A one-dimensional cluster A₃BC with contact forces

The real line holds three bosons A of mass 1, one particle B of mass 5 and one particle C of mass 3. H = Σpᵢ²/2mᵢ + Σgᵢⱼδ(xᵢ − xⱼ) over ten pairs (ħ = 1), where g(AA) = −1, g(AB) = −2, g(AC) = 2 and g(BC) = −4. Is A₃BC stable, and where is the bottom E of its spectrum?

Decimal bounds, including those on the margin of stability, are rounded outwards (lower ones down, upper ones up). Percentages come from the printed bounds.

A pair of reduced mass μ has the cusp exp(−κ|x|), with κ = −μg: κ(AA) = 1 × 1/2 = 1/2, κ(AB) = 2 × 5/6 = 5/3, κ(AC) = −2 × 3/4 = −3/2 and κ(BC) = 4 × 15/8 = 15/2. So A₂ is bound at −½ × 1/2 × 1 = −1/4, AB is bound at −½ × 5/3 × 2 = −5/3 and BC is bound at −½ × 15/2 × 4 = −15.

Hall–Post: the internal kinetic energy is the sum of the pairs' relative ones with weights (mᵢ + mⱼ)/11, and each weight divides that pair's energy. Dropping the AC repulsion leaves E ≥ −3 × (1/4)/(2/11) − 3 × (5/3)/(6/11) − 15/(8/11) = −407/12 ≥ −33.9167.

Barta: E is at least the least Hψ/ψ of any positive ψ. The product ψ of the ten cusps cancels every δ, and decays in each gap at the rate a = Σκ of the pairs spanning it. With vᵢ = −∂ᵢ ln ψ/mᵢ, the ten orderings up to reflection have
ordering | a | v | Hψ/ψ = −Σ½mv² | probability, rounded to sum to 1
AAABC | 7/6, 4/3, 1/2, 3 | −7/6, −1/6, 5/6, −1/2, 1 | −19/6 | 0.6023
AAACB | 7/6, 4/3, 1/2, 25/2 | −7/6, −1/6, 5/6, −4, 5/2 | −122/3 | 0.1446
AABAC | 7/6, 4/3, 43/6, 3 | −7/6, −1/6, −7/6, 25/6, 1 | −257/18 | 0.0420
AABCA | 7/6, 4/3, 43/6, 7/6 | −7/6, −1/6, −7/6, 2, 7/6 | −97/9 | 0.1081
AACAB | 7/6, 4/3, 31/3, 25/2 | −7/6, −1/6, −3, −13/6, 5/2 | −193/6 | 0.0070
AACBA | 7/6, 4/3, 31/3, 7/6 | −7/6, −1/6, −3, 11/6, 7/6 | −419/18 | 0.0749
ABAAC | 7/6, 31/3, 43/6, 3 | −7/6, −11/6, 19/6, 25/6, 1 | −437/18 | 0.0054
ABACA | 7/6, 31/3, 43/6, 7/6 | −7/6, −11/6, 19/6, 2, 7/6 | −187/9 | 0.0139
ACAAB | 7/6, 43/6, 31/3, 25/2 | −7/6, −2, −19/6, −13/6, 5/2 | −89/3 | 0.0013
BAAAC | 25/2, 31/3, 43/6, 3 | −5/2, 13/6, 19/6, 25/6, 1 | −199/6 | 0.0005
The least value, in AAACB, proves E ≥ −122/3 ≥ −40.6667. The probabilities go as 1/Πa, and averaging with their unrounded values gives E ≤ −11.9960.

The v need not be a gradient. Squaring ∂ᵢ + mᵢvᵢ proves E ≥ −max Σ½mv² whenever the separation speeds of two neighbours, before and after their exchange, add up to at least −2g: 2 for AA, 4 for AB, −4 for AC and 8 for BC. The optimum rounds to this, with v reversed and negated in mirror images.
ordering | v | Σ½mv²
AAABC | −1.9, −0.9, 0.1, −1.13, 2.77 | 16.9166
AAACB | −1.26, −0.26, 0.74, −2.47, 1.63 | 16.895
AABAC | −2.08, −1.08, −1.02, 4.21, 1.34 | 16.90285
AABCA | −1.56, −0.56, −1.38, 2.55, 1.42 | 16.89655
AACAB | −1.03, −0.03, −1.8, −2.59, 1.8 | 16.84495
AACBA | −1.17, −0.17, −2.52, 1.55, 1.16 | 16.90355
ABAAC | −2.08, −1.19, 2.75, 3.75, 0.5 | 16.89095
ABACA | −1.54, −1.52, 3.3, 1.65, 0.9 | 16.89555
ACAAB | −0.37, −0.99, −3.22, −2.22, 1.76 | 16.931
BAAAC | −1.59, 1.52, 2.52, 3.52, 0.14 | 16.87525
In AAACB, for instance, AA has 2 × 1 = 2, AC has −3.21 − 0.79 = −4 with AACAB and CB has 4.1 + 3.9 = 8 with AAABC. Hence E ≥ −16.931.

For an upper bound, let the rate in a gap depend freely on the two groups that it separates: a = 1.2 for A–A₂BC, 8.7 for B–A₃C, 7 for C–A₃B, 1.4 for A₂–ABC, 9.1 for AB–A₂C, 8.5 for AC–A₂B and 0.77 for BC–A₃.
ordering | probability, rounded to sum to 1 | v | Σ½mv² | contacts Σga
AAABC | 0.3232 | −1.2, −0.2, 0.63, −1.246, 7/3 | 12.99 | −1.2 − 1.4 − 1.54 − 28 = −32.14
AAACB | 0.2601 | −1.2, −0.2, 0.63, −793/300, 1.74 | 18.99 | −1.2 − 1.4 + 1.54 − 34.8 = −35.86
AABAC | 0.0293 | −1.2, −0.2, −1.42, 1.5, 7/3 | 15.07 | −1.2 − 2.8 − 17 + 14 = −7
AABCA | 0.1708 | −1.2, −0.2, −1.42, 73/30, 1.2 | 15.38 | −1.2 − 2.8 − 34 + 2.4 = −35.6
AACAB | 0.0220 | −1.2, −0.2, −77/30, 0.4, 1.74 | 18.27 | −1.2 + 2.8 + 18.2 − 17.4 = 2.4
AACBA | 0.1596 | −1.2, −0.2, −77/30, 1.58, 1.2 | 17.58 | −1.2 + 2.8 − 36.4 − 2.4 = −37.2
ABAAC | 0.0045 | −1.2, −1.58, 0.6, 1.5, 7/3 | 16.43 | −2.4 − 18.2 − 8.5 + 14 = −15.1
ABACA | 0.0263 | −1.2, −1.58, 0.6, 73/30, 1.2 | 16.74 | −2.4 − 18.2 + 17 + 2.4 = −1.2
ACAAB | 0.0036 | −1.2, −73/30, −0.6, 0.4, 1.74 | 17.43 | 2.4 + 17 − 9.1 − 17.4 = −7.1
BAAAC | 0.0006 | −1.74, −0.4, 0.6, 1.5, 7/3 | 17.12 | −17.4 − 9.1 − 8.5 + 14 = −21
The unrounded entries give E ≤ −16.0217, and sums of 3, 8 and 24 such functions, with identical particles told apart and then symmetrized, give −16.2251, −16.3295 and −16.3973 (3.9 s).

Against E ≤ −16.3973, relative gaps are 107% for Hall–Post, 148% for Barta and 3.1% for the unrounded v, whose bound is −16.9009 (30 ms). Dropping the AC repulsion lowers that to −23.756. Uncertified, the optimum's multipliers (and the trial state) give probability 0.211 (0.257) to AAABC, 0.215 (0.221) to AAACB and 0.195 (0.205) to AABCA, the trial state's three likeliest orderings, while ⟨δ⟩ is 0.85 (0.75) for AA, 1.03 (0.77) for AB, 0.52 (0.55) for AC and 7.04 (7.33) for BC.

The same bound on the fragments gives thresholds of −16 for BC + A₃, at least −15.6362 for A + A₂BC, at least −15.3535 for A₂ + ABC, at least −8.4040 for C + A₃B, at least −4.3849 for AC + A₂B, at least −1.9168 for AB + A₂C and at least −1.0001 for B + A₃C. So A₃BC is stable, by at least 0.3973 and at most 0.9009, against BC + A₃.